Is there a complete gap above band 1 of a rectangular lattice with plane group pm?

An atom in the infinite continuum has H = −∇² + V with

V = −0.5 cos x − 0.5 cos y + 0.5 cos x sin y.

The coordinates are the phases bᵢ·r of the cell's reciprocal basis, so ∇² = ∂x² + 1.5∂y², with energies in units of ħ²b₁²/2m. Reciprocal vectors G = (h, j) have integer entries, and |G|² = h² + 1.5j². Bound Δ = min E₂(k) − max E₁(k), over the whole Brillouin zone of the primitive cell.

Bounds are rounded outwards (lower ones down, upper ones up), and squared distances are rounded up. Percentages and bounds on Δ come from the printed numbers, unless marked “before rounding” or “by slope”.

Term by term V ≥ −(0.5×1 + 0.5×1 + 0.5×1) = −1.5, and subdividing the cell proves V ≥ v = −1.21. Treated as separate oscillators (uncertified), the wells give Δ ≈ 1.3.

well at (in units of π) | per primitive cell | V | curvatures κ | quanta √(2κ) | lowest level
(0, 7/4) | 1 | −1.21 | 0.854, 1.06 | 1.31, 1.46 | 0.18

Symmetry and time reversal leave 1/4 of the zone, a quadrilateral with corners Γ = (0, 0), X = (1/2, 0), Y = (0, 1/2) and S = (1/2, 1/2), where |k|² ≤ 5/8. Plane waves up to a cutoff give upper bounds. On the rest H(k) ≥ d(G) = (|G| − |k|max)² − 1.21. If every d exceeds 1, subtracting Σ V|G⟩⟨G|V/(d − 1) over them (Schur) gives a lower matrix, whose levels below 1 are lower bounds at every k. Where a coarse search puts the edges, the two matrices give:

G² up to | waves | least d | E₁ at S | E₂ at X
4 | 11 | (√5.5 − 0.791)² − 1.21 ≈ 1.2 | [−0.252, 0.050] | [0.278, 0.371]
9 | 23 | (√10 − 0.791)² − 1.21 ≈ 4.4 | [0.0224, 0.0245] | [0.36444, 0.36487]
17.5 | 51 | (√22 − 0.791)² − 1.21 ≈ 14.0 | [0.023281, 0.023282] | [0.364674, 0.364675]

With 51 waves, the symmetry points and corners show that Δ ≤ 0.365 − 0.023 = 0.342:

k | levels for V = 0 | E₁ | E₂
Γ | 0, 1 (×2) | [−0.223, −0.222] | [0.892, 0.893]
X | 1/4 (×2) | [−0.141, −0.140] | [0.364, 0.365]
Y | 3/8 (×2) | [−0.050, −0.049] | [0.467, 0.468]
S | 5/8 (×4) | [0.023, 0.024] | [0.541, 0.542]

In between, use that H(k) − |k|² is affine in k. Cut the domain into six cells and freeze the lowest state of each centre. Its energy is at least E₁ and convex in k, so the corners prove E₁ ≤ 0.110:

corners | top Ritz value there
Γ, Y, (1/4, 1/4) | −0.183, 0.070, −0.104
Γ, X, (1/4, 1/4) | −0.183, −0.059, −0.105
(1/4, 1/4), Y, (1/4, 1/2) | −0.054, −0.010, 0.014
(1/4, 1/4), (1/4, 1/2), S | −0.048, 0.015, 0.092
(1/4, 1/4), X, (1/2, 1/4) | −0.075, −0.114, −0.056
(1/4, 1/4), (1/2, 1/4), S | −0.068, −0.051, 0.110

For E₂, cut the domain afresh, and in each cell add to the lower matrix a large multiple of the projector on the centre's lowest state. That has rank one, so the least eigenvalue μ is still at most E₂. For any point c, μ − |k − c|² is concave in k, so its least value at the corners bounds the whole cell. With rounded entries this gives E₂ ≥ 0.337:

corners | μ there | c | squared distance to c | least difference
Γ, Y, S | 0.871, 0.397, 0.409 | (0.24, 0.5) | 0.433, 0.058, 0.068 | 0.339
Γ, (1/4, 0), (1/4, 1/4) | 0.880, 0.523, 0.575 | (0.25, 0.06) | 0.068, 0.006, 0.055 | 0.517
(1/4, 0), (3/8, 1/8), (1/4, 1/4) | 0.525, 0.419, 0.580 | (3/8, 1/8) | 0.040, 0, 0.040 | 0.419
(1/4, 0), X, (3/8, 1/8) | 0.508, 0.337, 0.426 | X | 0.063, 0, 0.040 | 0.337
(1/4, 1/4), X, (1/2, 1/4) | 0.548, 0.351, 0.421 | (0.5, 0.03) | 0.136, 0.002, 0.073 | 0.348
(1/4, 1/4), (1/2, 1/4), S | 0.542, 0.422, 0.502 | (0.5, 0.27) | 0.064, 0.001, 0.080 | 0.421

Conversely, E₁ ≥ 0.02328123 at S and E₂ ≤ 0.36467412 at X, so Δ ≤ 0.34139289. The slack is the distance to that, as a share of its size. Now bisect the worst cell repeatedly, each half keeping its parent's bound if that is better. Here the corner values and distances aren't rounded. For comparison, the last column uses only that √(E + 1.21) has slope at most 1 in k, with at least as many cells.

cells | max E₁ ≤ | min E₂ ≥ | Δ ≥ | slack | time | Δ ≥, by slope
2 + 2 | 0.222 | 0.268 | 0.046 | 87% | 10 ms | −1.512
6 + 6 | 0.110 | 0.337 | 0.227 | 34% | 41 ms | −0.711
24 + 24 | 0.0244 | 0.3646 | 0.3402 | 0.35% | 0.2 s | −0.099
100 + 100 | 0.02328161 | 0.36467406 | 0.34139245 | 0.00013% | 0.8 s | 0.210

So 0.34139245 ≤ Δ ≤ 0.34139289, and the gap is complete. Before rounding, the cutoff's uncertainty in the two levels behind the upper bound makes up nearly all of this interval. Discarding the cells whose bounds rule them out puts the maximum within 0.002 of S and the minimum within 0.00039 of X, up to symmetry, so the gap is indirect. The oscillator estimate is about 3.8 times the gap.

The same proof at other depths gives:

V scaled by | max E₁ | min E₂ | Δ
0.25 | [0.487, 0.488] | [0.303, 0.304] | [−0.185, −0.183]
0.5 | [0.341, 0.342] | [0.339, 0.340] | [−0.003, −0.001]
0.75 | [0.185, 0.187] | [0.359, 0.360] | [0.172, 0.175]
1 | [0.02328123, 0.02328161] | [0.36467406, 0.36467412] | [0.34139245, 0.34139289]

The gap opens between 0.5 and 0.75 times this depth.